A one-dimensional cluster A₃B₂ with contact forces

The real line holds three bosons A of mass 5 and two bosons B of mass 1. H = Σpᵢ²/2mᵢ + Σgᵢⱼδ(xᵢ − xⱼ) over ten pairs (ħ = 1), where g(AA) = −1, g(AB) = −1 and g(BB) = −1. Is A₃B₂ stable, and where is the bottom E of its spectrum?

Decimal bounds, including those on the margin of stability, are rounded outwards (lower ones down, upper ones up). Percentages come from the printed bounds.

A pair of reduced mass μ has the cusp exp(−κ|x|), with κ = −μg: κ(AA) = 1 × 5/2 = 5/2, κ(AB) = 1 × 5/6 = 5/6 and κ(BB) = 1 × 1/2 = 1/2. So A₂ is bound at −½ × 5/2 × 1 = −5/4, AB is bound at −½ × 5/6 × 1 = −5/12 and B₂ is bound at −½ × 1/2 × 1 = −1/4.

Hall–Post: the internal kinetic energy is the sum of the pairs' relative ones with weights (mᵢ + mⱼ)/17, and each weight divides that pair's energy. That gives E ≥ −3 × (5/4)/(10/17) − 6 × (5/12)/(6/17) − (1/4)/(2/17) = −187/12 ≥ −15.5834.

Barta: E is at least the least Hψ/ψ of any positive ψ. The product ψ of the ten cusps cancels every δ, and decays in each gap at the rate a = Σκ of the pairs spanning it. With vᵢ = −∂ᵢ ln ψ/mᵢ, the six orderings up to reflection have
ordering | a | v | Hψ/ψ = −Σ½mv² | probability, rounded to sum to 1
AAABB | 20/3, 25/3, 5, 3 | −4/3, −1/3, 2/3, 2, 3 | −40/9 − 5/18 − 10/9 − 2 − 9/2 = −37/3 | 0.2918
AABAB | 20/3, 25/3, 8, 3 | −4/3, −1/3, 1/3, 1, 3 | −40/9 − 5/18 − 1/18 − 5/2 − 9/2 = −106/9 | 0.1824
AABBA | 20/3, 25/3, 8, 20/3 | −4/3, −1/3, 1/3, 4/3, 4/3 | −40/9 − 5/18 − 1/18 − 8/9 − 40/9 = −91/9 | 0.0820
ABAAB | 20/3, 8, 8, 3 | −4/3, −4/3, 0, 1, 3 | −40/9 − 8/9 − 5/2 − 9/2 = −37/3 | 0.1900
ABABA | 20/3, 8, 8, 20/3 | −4/3, −4/3, 0, 4/3, 4/3 | −40/9 − 8/9 − 8/9 − 40/9 = −32/3 | 0.0427
BAAAB | 3, 8, 8, 3 | −3, −1, 0, 1, 3 | −9/2 − 5/2 − 5/2 − 9/2 = −14 | 0.2111
The least value, in BAAAB, proves E ≥ −14. The probabilities go as 1/Πa, halved for ABABA and BAAAB with no separate mirror image, and averaging with their unrounded values gives E ≤ −12.3302.

The v need not be a gradient. Squaring ∂ᵢ + mᵢvᵢ proves E ≥ −max Σ½mv² whenever the separation speeds of two neighbours, before and after their exchange, add up to at least −2g: 2 for AA, 2 for AB and 2 for BB. The optimum rounds to this, with v reversed and negated in mirror images.
ordering | v | Σ½mv²
AAABB | −1.33, −0.33, 0.67, 2.01, 3.01 | 12.36685
AABAB | −1.38, −0.38, 0.44, 1.1, 2.89 | 12.41985
AABBA | −1.43, −0.43, 0.33, 1.33, 1.54 | 12.4424
ABAAB | −1.42, −1.14, 0.04, 1.04, 2.81 | 12.34685
ABABA | −1.47, −1.24, 0, 1.24, 1.47 | 12.3421
BAAAB | −2.72, −1, 0, 1, 2.72 | 12.3984
In AAABB, for instance, AA has 2 × 1 = 2, AB has 1.34 + 0.66 = 2 with AABAB and BB has 2 × 1 = 2. Hence E ≥ −12.4424.

For an upper bound, let the rate in a gap depend freely on the two groups that it separates: a = 6.9 for A–A₂B₂, 2.9 for B–A₃B, 8.5 for A₂–AB₂, 8.1 for AB–A₂B and 4.9 for B₂–A₃.
ordering | probability | v | Σ½mv² | contacts Σga
AAABB | 0.2956 | −1.38, −0.32, 0.72, 2, 2.9 | 12.52 | −6.9 − 8.5 − 4.9 − 2.9 = −23.2
AABAB | 0.1788 | −1.38, −0.32, 0.4, 1.04, 2.9 | 12.01 | −6.9 − 8.5 − 8.1 − 2.9 = −26.4
AABBA | 0.0752 | −1.38, −0.32, 0.4, 1.2, 1.38 | 10.58 | −6.9 − 8.5 − 8.1 − 6.9 = −30.4
ABAAB | 0.1877 | −1.38, −1.2, 0, 1.04, 2.9 | 12.39 | −6.9 − 8.1 − 8.1 − 2.9 = −26
ABABA | 0.0394 | −1.38, −1.2, 0, 1.2, 1.38 | 10.96 | −6.9 − 8.1 − 8.1 − 6.9 = −30
BAAAB | 0.2233 | −2.9, −1.04, 0, 1.04, 2.9 | 13.82 | −2.9 − 8.1 − 8.1 − 2.9 = −22
The unrounded entries give E ≤ −12.3537, and sums of 3, 8 and 24 such functions, with identical particles told apart and then symmetrized, give −12.3585, −12.3638 and −12.3650 (2.6 s).

Against E ≤ −12.3650, relative gaps are 26% for Hall–Post, 13% for Barta and 0.16% for the unrounded v, whose bound is −12.3842 (20 ms). Uncertified, the optimum's multipliers (and the trial state) give probability 0.292 (0.291) to AAABB, 0.244 (0.233) to BAAAB and 0.187 (0.188) to ABAAB, the trial state's three likeliest orderings, while ⟨δ⟩ is 3.78 (3.80) for AA, 1.99 (1.98) for AB and 1.47 (1.45) for BB.

The same bound on the fragments gives thresholds of at least −8.0145 for B + A₃B, −21/4 for B₂ + A₃, at least −5.0801 for A + A₂B₂, at least −3.0891 for AB + A₂B and at least −2.6997 for A₂ + AB₂. So A₃B₂ is stable, by at least 4.3505, or about 35% of |E|.